A one-dimensional cluster ABCD with contact forces

The real line holds one particle A of mass 1, one particle B of mass 2, one particle C of mass 3 and one particle D of mass 2. H = Σpᵢ²/2mᵢ + Σgᵢⱼδ(xᵢ − xⱼ) over six pairs (ħ = 1), where g(AB) = −4, g(AC) = −4, g(AD) = 0, g(BC) = −1, g(BD) = 0 and g(CD) = −4. Is ABCD stable, and where is the bottom E of its spectrum?

Decimal bounds, including those on the margin of stability, are rounded outwards (lower ones down, upper ones up). Percentages come from the printed bounds.

A pair of reduced mass μ has the cusp exp(−κ|x|), with κ = −μg: κ(AB) = 4 × 2/3 = 8/3, κ(AC) = 4 × 3/4 = 3, κ(AD) = 0 × 2/3 = 0, κ(BC) = 1 × 6/5 = 6/5, κ(BD) = 0 × 1 = 0 and κ(CD) = 4 × 6/5 = 24/5. So AB is bound at −½ × 8/3 × 4 = −16/3, AC is bound at −½ × 3 × 4 = −6, BC is bound at −½ × 6/5 × 1 = −3/5 and CD is bound at −½ × 24/5 × 4 = −48/5.

Hall–Post: the internal kinetic energy is the sum of the pairs' relative ones with weights (mᵢ + mⱼ)/8, and each weight divides that pair's energy. That gives E ≥ −(16/3)/(3/8) − 6/(1/2) − (3/5)/(5/8) − (48/5)/(5/8) = −9572/225 ≥ −42.5423.

Barta: E is at least the least Hψ/ψ of any positive ψ. The product ψ of the six cusps cancels every δ, and decays in each gap at the rate a = Σκ of the pairs spanning it. With vᵢ = −∂ᵢ ln ψ/mᵢ, the twelve orderings up to reflection have
ordering | a | v | Hψ/ψ = −Σ½mv² | probability
ABCD | 17/3, 21/5, 24/5 | −17/3, 11/15, −1/5, 12/5 | −1681/75 | 0.1408
ABDC | 17/3, 21/5, 9 | −17/3, 11/15, −12/5, 3 | −2689/75 | 0.0751
ACBD | 17/3, 26/3, 24/5 | −17/3, −1, 29/15, 12/5 | −2029/75 | 0.0682
ACDB | 17/3, 26/3, 58/15 | −17/3, −1, 12/5, 29/15 | −2029/75 | 0.0847
ADBC | 17/3, 157/15, 9 | −17/3, −12/5, 11/15, 3 | −2689/75 | 0.0301
ADCB | 17/3, 157/15, 58/15 | −17/3, −12/5, 11/5, 29/15 | −2461/75 | 0.0701
BACD | 58/15, 21/5, 24/5 | −29/15, −1/3, −1/5, 12/5 | −721/75 | 0.2063
BADC | 58/15, 21/5, 9 | −29/15, −1/3, −12/5, 3 | −1729/75 | 0.1100
BCAD | 58/15, 157/15, 24/5 | −29/15, −11/5, 17/3, 12/5 | −2461/75 | 0.0828
BDAC | 58/15, 26/3, 9 | −29/15, −12/5, −1/3, 3 | −1729/75 | 0.0533
CABD | 9, 26/3, 24/5 | −3, 1/3, 29/15, 12/5 | −1729/75 | 0.0430
CBAD | 9, 157/15, 24/5 | −3, −11/15, 17/3, 12/5 | −2689/75 | 0.0356
The least value, in ABDC, ADBC and CBAD, proves E ≥ −2689/75 ≥ −35.8534. The probabilities go as 1/Πa, and averaging with their unrounded values gives E ≤ −37229/1545 ≤ −24.0964.

The v need not be a gradient. Squaring ∂ᵢ + mᵢvᵢ proves E ≥ −max Σ½mv² whenever the separation speeds of two neighbours, before and after their exchange, add up to at least −2g: 8 for AB, 8 for AC, 0 for AD, 2 for BC, 0 for BD and 8 for CD. The optimum rounds to this, with v reversed and negated in mirror images.
ordering | v | Σ½mv²
ABCD | −5.64, 0.22, −0.32, 3.08 | 25.5932
ABDC | −4.74, 0.45, −2, 2.6 | 25.5763
ACBD | −5.7, −0.81, 1.73, 2.32 | 25.60445
ACDB | −5.24, −1.18, 2.49, 1.9 | 25.6275
ADBC | −4.81, −1.96, 0.49, 2.58 | 25.63435
ADCB | −4.66, −2.4, 1.93, 1.84 | 25.59075
BACD | −3.43, −1.29, 0.32, 3.59 | 25.63865
BADC | −2.92, −0.11, −1.64, 3.09 | 25.5442
BCAD | −2.11, −1.74, 4.65, 2.39 | 25.51685
BDAC | −2.18, −2.27, −0.74, 3.2 | 25.5391
CABD | −3.12, −0.01, 2.3, 2.39 | 25.60375
CBAD | −2.44, −0.81, 4.88, 2.03 | 25.6146
In ABCD, for instance, AB has 5.86 + 2.14 = 8 with BACD, BC has −0.54 + 2.54 = 2 with ACBD and CD has 3.4 + 4.6 = 8 with ABDC. Hence E ≥ −25.63865.

For an upper bound, let the rate in a gap depend freely on the two groups that it separates: a = 5.4 for A–BCD, 4.8 for B–ACD, 8.9 for C–ABD, 5.5 for D–ABC, 5.4 for AB–CD, 8.9 for AC–BD and 10.2 for AD–BC.
ordering | probability | v | Σ½mv² | contacts Σga
ABCD | 0.1355 | −5.4, 0, −1/30, 2.75 | 22.14 | −21.6 − 5.4 − 22 = −49
ABDC | 0.0837 | −5.4, 0, −1.75, 89/30 | 30.84 | −21.6 − 35.6 = −57.2
ACBD | 0.0822 | −5.4, −7/6, 1.7, 2.75 | 27.07 | −21.6 − 8.9 = −30.5
ACDB | 0.0942 | −5.4, −7/6, 2.05, 2.4 | 26.58 | −21.6 − 35.6 = −57.2
ADBC | 0.0443 | −5.4, −2.4, 0.65, 89/30 | 33.96 | −8.9
ADCB | 0.0822 | −5.4, −2.4, 1.8, 2.4 | 30.96 | −40.8 − 4.8 = −45.6
BACD | 0.1524 | −2.4, −0.6, −1/30, 2.75 | 13.50 | −19.2 − 21.6 − 22 = −62.8
BADC | 0.0942 | −2.4, −0.6, −1.75, 89/30 | 22.20 | −19.2 − 35.6 = −54.8
BCAD | 0.0807 | −2.4, −1.8, 4.7, 2.75 | 29.23 | −4.8 − 40.8 = −45.6
BDAC | 0.0572 | −2.4, −2.05, 0, 89/30 | 23.16 | −35.6
CABD | 0.0499 | −89/30, 0, 1.7, 2.75 | 23.65 | −35.6 − 35.6 = −71.2
CBAD | 0.0435 | −89/30, −0.65, 4.7, 2.75 | 32.23 | −8.9 − 40.8 = −49.7
The unrounded entries give E ≤ −24.8509, and sums of 3, 8 and 24 such functions give −24.9249, −25.0271 and −25.1084 (1.1 s).

Against E ≤ −25.1084, relative gaps are 69% for Hall–Post, 43% for Barta and 1.9% for the unrounded v, whose bound is −25.5900 (30 ms). Uncertified, the optimum's multipliers (and the trial state) give probability 0.107 (0.136) to BACD, 0.130 (0.130) to ABCD and 0.102 (0.099) to ACDB, the trial state's three likeliest orderings, while ⟨δ⟩ is 3.39 (3.29) for AB, 3.76 (3.63) for AC, 2.31 (2.36) for AD, 2.83 (2.98) for BC, 2.05 (2.26) for BD and 4.93 (4.90) for CD.

The same bound on the fragments gives thresholds of at least −15.9900 for B + ACD, at least −15.4062 for D + ABC, −224/15 for AB + CD, at least −10.3053 for A + BCD, −6 for AC + BD, at least −5.3334 for C + ABD and −3/5 for AD + BC. So ABCD is stable, by at least 9.1184, or about 36% of |E|.